An expectation value from energy bounds for a quartic potential with a 1/r⁴ core in three dimensions

(a) A particle in three dimensions has H = −∇² + V with V = r⁴/2 + 1/(2r⁴) (ħ²/2m = 1). E₀ is its lowest energy. Enclose ⟨r⟩₀, the average in the eigenstate of energy E₀.
(b) As in (a), with V = 9r⁴ + 1/(2r⁴).

Bounds are rounded outwards (lower ones down, upper ones up). Gaps and percentages come from the rounded numbers as printed.

(a) The ground state has no node, so work among radial states. Here ∇²ψ = ψ″ + 2ψ′/r, with weight r².

If H + λO ≥ e, then E₀ + λ⟨O⟩₀ ≥ e. With an upper bound on E₀, each sign of λ bounds ⟨O⟩₀ from one side. Here O = r. Take ψ = φ = r^(11/6) e^(−r²), so that ψ′/φ = 11/(6r) − 2r. Averaging over the normalized φ², ⟨rⁿ⁺²⟩/⟨rⁿ⟩ = (3n + 20)/12, so ⟨1/r⁴⟩ = 9/7, ⟨1/r²⟩ = 6/7, ⟨r²⟩ = 5/3 and ⟨r⁴⟩ = 65/18. Then
  kinetic = ⟨4r² − 22/3 + 121/(36r²)⟩ = 20/3 − 22/3 + 121/42 = 31/14
  potential = ⟨r⁴/2 + 1/(2r⁴)⟩ = 65/36 + 9/14 = 617/252
and E₀ ≤ 31/14 + 617/252 = 1175/252 < 4.663. That decimal is used below.

For real W(r), integrating ‖ψ′ + Wψ‖² by parts gives H = A†A + U, with A = d/dr + W and U = V + div W − W², where div W = W′ + 2W/r (it is enough to treat ψ that vanish near r = 0). As A†A ≥ 0, H ≥ inf U, and a number lies under U if the difference can be written with no negative term.

With λ = 4, V becomes r⁴/2 + 4r + 1/(2r⁴). For W = 7r/4 − 3/(8r) − 9/(16r²),
  div W = 21/4 − 3/(8r²) and W² = 49r²/16 − 21/16 − 63/(32r) + 9/(64r²) + 27/(64r³) + 81/(256r⁴)
  U = r⁴/2 − 49r²/16 + 4r + 105/16 + 63/(32r) − 33/(64r²) − 27/(64r³) + 47/(256r⁴)
  r⁴(U − 109/12) = r⁸/2 − 49r⁶/16 + 4r⁵ − 121r⁴/48 + 63r³/32 − 33r²/64 − 27r/64 + 47/256 = (r − 1/2)²[r(r − 13/10)²(r³/2 + 9r²/5 + 459r/400 + 1129/1000) + (251/750)(r − 11/8)² + 1137r/50000 + 7703/336000] + (121/26880)(r − 23/11)² ≥ 0
so H + 4O ≥ 109/12 > 9.083. Hence ⟨O⟩₀ ≥ (109/12 − 4.663)/4 = 13261/12000 > 1.105.

With λ = −4, V becomes r⁴/2 − 4r + 1/(2r⁴). For W = 5r²/8 − 11/(16r²),
  div W = 5r/2 and W² = 25r⁴/64 − 55/64 + 121/(256r⁴)
  U = 7r⁴/64 − 3r/2 + 55/64 + 7/(256r⁴)
  r⁴(U + 17/20) = 7r⁸/64 − 3r⁵/2 + 547r⁴/320 + 7/256 = (r − 3/2)²[(7/64)r⁴(r + 3/2)² + (r − 1/3)²(63r²/128 + 39r/128 + 1701/20480) + 887r²/20480 + 247r/30720] + 297r/5120 + 539/81920 ≥ 0
so H − 4O ≥ −17/20 = −0.85. Hence ⟨O⟩₀ ≤ (−17/20 − 4.663)/(−4) = 5513/4000 < 1.379.

So 1.105 ≤ ⟨r⟩₀ ≤ 1.379, a gap of 77% of the observable's standard deviation (0.358). Numerically (uncertified) ⟨r⟩₀ ≈ 1.2295. On the same scale the lower bound misses it by 35%, and the upper by 42%.

(b) Take ψ = φ = r^(9/4) e^(−21r²/8), so that ψ′/φ = 9/(4r) − 21r/4. Averaging over the normalized φ², ⟨rⁿ⁺²⟩/⟨rⁿ⟩ = (2n + 15)/21, so ⟨1/r⁴⟩ = 63/11, ⟨1/r²⟩ = 21/11, ⟨r²⟩ = 5/7 and ⟨r⁴⟩ = 95/147. Then
  kinetic = ⟨441r²/16 − 189/8 + 81/(16r²)⟩ = 315/16 − 189/8 + 1701/176 = 63/11
  potential = ⟨9r⁴ + 1/(2r⁴)⟩ = 285/49 + 63/22 = 9357/1078
and E₀ ≤ 63/11 + 9357/1078 = 15531/1078 < 14.408. That decimal is used below.

With λ = 17, V becomes 9r⁴ + 17r + 1/(2r⁴). For W = 39r/8 − 15/(16r) − 3/(8r²),
  div W = 117/8 − 15/(16r²) and W² = 1521r²/64 − 585/64 − 117/(32r) + 225/(256r²) + 45/(64r³) + 9/(64r⁴)
  U = 9r⁴ − 1521r²/64 + 17r + 1521/64 + 117/(32r) − 465/(256r²) − 45/(64r³) + 23/(64r⁴)
  r⁴(U − 13849/512) = 9r⁸ − 1521r⁶/64 + 17r⁵ − 1681r⁴/512 + 117r³/32 − 465r²/256 − 45r/64 + 23/64 = (r − 1/2)²[(r − 5/6)²(9r⁴ + 24r³ + 1071r²/64 + 215r/24 + 9283/4608) + 37r/576 + 187/5184] + 5/8192 ≥ 0
so H + 17O ≥ 13849/512 > 27.048. Hence ⟨O⟩₀ ≥ (13849/512 − 14.408)/17 = 47589/64000 > 0.743.

With λ = −17, V becomes 9r⁴ − 17r + 1/(2r⁴). For W = 41r²/15 − 7/(10r²),
  div W = 164r/15 and W² = 1681r⁴/225 − 287/75 + 49/(100r⁴)
  U = 344r⁴/225 − 91r/15 + 287/75 + 1/(100r⁴)
  r⁴(U + 3/4) = 344r⁸/225 − 91r⁵/15 + 1373r⁴/300 + 1/100 = (r − 1)²(344r⁶/225 + 688r⁵/225 + 344r⁴/75 + r³/25 + 3r²/100 + r/50 + 1/100) + 2r⁵/225 + r⁴/25 ≥ 0
so H − 17O ≥ −3/4 = −0.75. Hence ⟨O⟩₀ ≤ (−3/4 − 14.408)/(−17) = 7579/8500 < 0.892.

So 0.743 ≤ ⟨r⟩₀ ≤ 0.892, a gap of 69% of the observable's standard deviation (0.215). Numerically (uncertified) ⟨r⟩₀ ≈ 0.8134. On the same scale the lower bound misses it by 33%, and the upper by 37%.